Band bottom of a rectangular array of dots and antidots with plane group pm

A particle in the infinite continuum has H = −∇²/(4π²) + V. The cell is spanned by perpendicular vectors of lengths 1 and 0.8. With centres in fractional coordinates, V = −5 in discs of radius 0.07 centred at (1/4, 1/4) and (3/4, 1/4); V = 5 in discs of radius 0.15 centred at (0.2, 0.8) and (0.8, 0.8); and V = 0 elsewhere. Bound its least energy E₀.

Bounds are rounded outwards (lower ones down, upper ones up), and each term in a sum's upper bound is rounded up. Percentage widths come from the printed numbers.

The discs fill f = 2×π×0.07²/0.8 ≈ 0.038485 and 2×π×0.15²/0.8 ≈ 0.176715 of the cell. So ⟨V⟩ ≈ 0.69115, its variance is σ² ≈ 4.9023, and −5 ≤ E₀ ≤ 0.692. Wave vectors are listed in the reciprocal basis, so exp(2πi G·r) is periodic for integers G = (h, j), and |G|² = h² + 1.5625j². The ground state is periodic, and every wave but the constant has kinetic energy t = |G|² ≥ 1. Temple's bound fails, since 1 − 5 doesn't exceed ⟨V⟩. Capping all those t at 1 lowers H to 1 + V minus the projector on the constant. So E is a lower bound if 1 + V − E is positive, with harmonic mean at least 1. At E = −4.047 that mean is 1/(0.038485/0.047 + 0.176715/10.047 + 0.7848/5.047) ≈ 1.0081.

The Fourier coefficients are V(G) = Σ V f F S, where F = 2J₁(x)/x at x = 2π|G| × radius, and S is the mean of exp(−2πi G·r) over the centres. Let w sum |V(G)|² over a set of equivalent G, so that by Parseval the w total σ². Off the constant, H ≥ t − 5, so by the Schur complement any E below −4 with Σ w/(t − 5 − E) ≤ ⟨V⟩ − E is a lower bound. Try E = −4.077, with F and w calculated from unrounded values:

G | count | t | x | F | S | w | w/(t − 0.923) ≤
(1, 0) | 2 | 1 | 0.44, 0.94 | 0.976, 0.893 | 0, 0.309 | 0.1189 | 1.5442
(0, 1) | 2 | 1.5625 | 0.55, 1.18 | 0.963, 0.836 | −i, 0.309 + 0.951i | 1.6813 | 2.6291
(1, 1) | 4 | 2.5625 | 0.70, 1.51 | 0.939, 0.741 | 0, 0.095 + 0.294i | 0.1638 | 0.1000
(2, 0) | 2 | 4 | 0.88, 1.88 | 0.906, 0.617 | −1, −0.809 | 0.1422 | 0.0463
(2, 1) | 4 | 5.5625 | 1.04, 2.22 | 0.871, 0.497 | i, −0.25 − 0.769i | 1.071 | 0.2309
(0, 2) | 2 | 6.25 | 1.10, 2.36 | 0.856, 0.449 | −1, −0.809 + 0.588i | 0.158 | 0.0297
(1, 2) | 4 | 7.25 | 1.18, 2.54 | 0.835, 0.384 | 0, −0.25 + 0.182i | 0.0440 | 0.0070
(3, 0) | 2 | 9 | 1.32, 2.83 | 0.798, 0.283 | 0, −0.809 | 0.0820 | 0.0102

The remaining 1.4411, or 29% of σ², has t ≥ 10.25 and adds at most 0.1546. The total, 4.7520, is under ⟨V⟩ − E ≥ 4.7681, so E₀ ≥ −4.077, which is worse than −4.047.

Now keep all waves below t = Λ, and write [g] for a function's matrix in them. Schur's bound subtracts ([V²] − [V]²)/(Λ − 5 − E) from [V]. Capping the kinetic energy at Λ replaces [V] by [1/(Λ + V − E)]⁻¹ − Λ + E, since a positive g is at least [1/g]⁻¹. Either way, E is a lower bound if t plus that matrix has no eigenvalue below E.

waves | Λ | Ritz (upper) | Schur | capped | width/(⟨V⟩ − E₀) | time
1 | 1 | 0.70 | −4.88 | −4.05 | 506% | 5 ms
9 | 4 | 0.01 | −2.44 | −1.70 | 182% | 11 ms
23 | 10.25 | −0.13 | −0.60 | −0.48 | 37% | 8 ms
71 | 29 | −0.223 | −0.286 | −0.278 | 5.9% | 30 ms
199 | 80.6 | −0.2463 | −0.2552 | −0.2550 | 0.93% | 0.2 s
603 | 239 | −0.2484 | −0.2501 | −0.2501 | 0.18% | 2.6 s

So −0.2501 ≤ E₀ ≤ −0.2484. The table's percentages take ⟨V⟩ − E₀ as 0.93955. From 71 waves on, the width falls about as Λ^−1.6. The Ritz state has kinetic energy 0.69, and 20% and 1.3% of its weight in the two sets of discs, which fill 3.8% and 18%.

Second-order perturbation theory has Σw/t ≈ 0.1189 + 1.0760 + 0.0639 + 0.0356 + 0.1925 + 0.0253 + 0.0061 + 0.0091, plus at most 0.1406. Its energy, in [−0.977, −0.836], is provably too low.

At other strengths:

V scaled by | ⟨V⟩ | capped, one wave | E₀ from 199 waves
−1 | −0.691 | −4.209 | [−2.4510, −2.4425]
0.25 | 0.173 | −0.359 | [0.0899, 0.0903]
1 | 0.691 | −4.047 | [−0.2550, −0.2463]
4 | 2.765 | −19.041 | [−8.30, −8.04]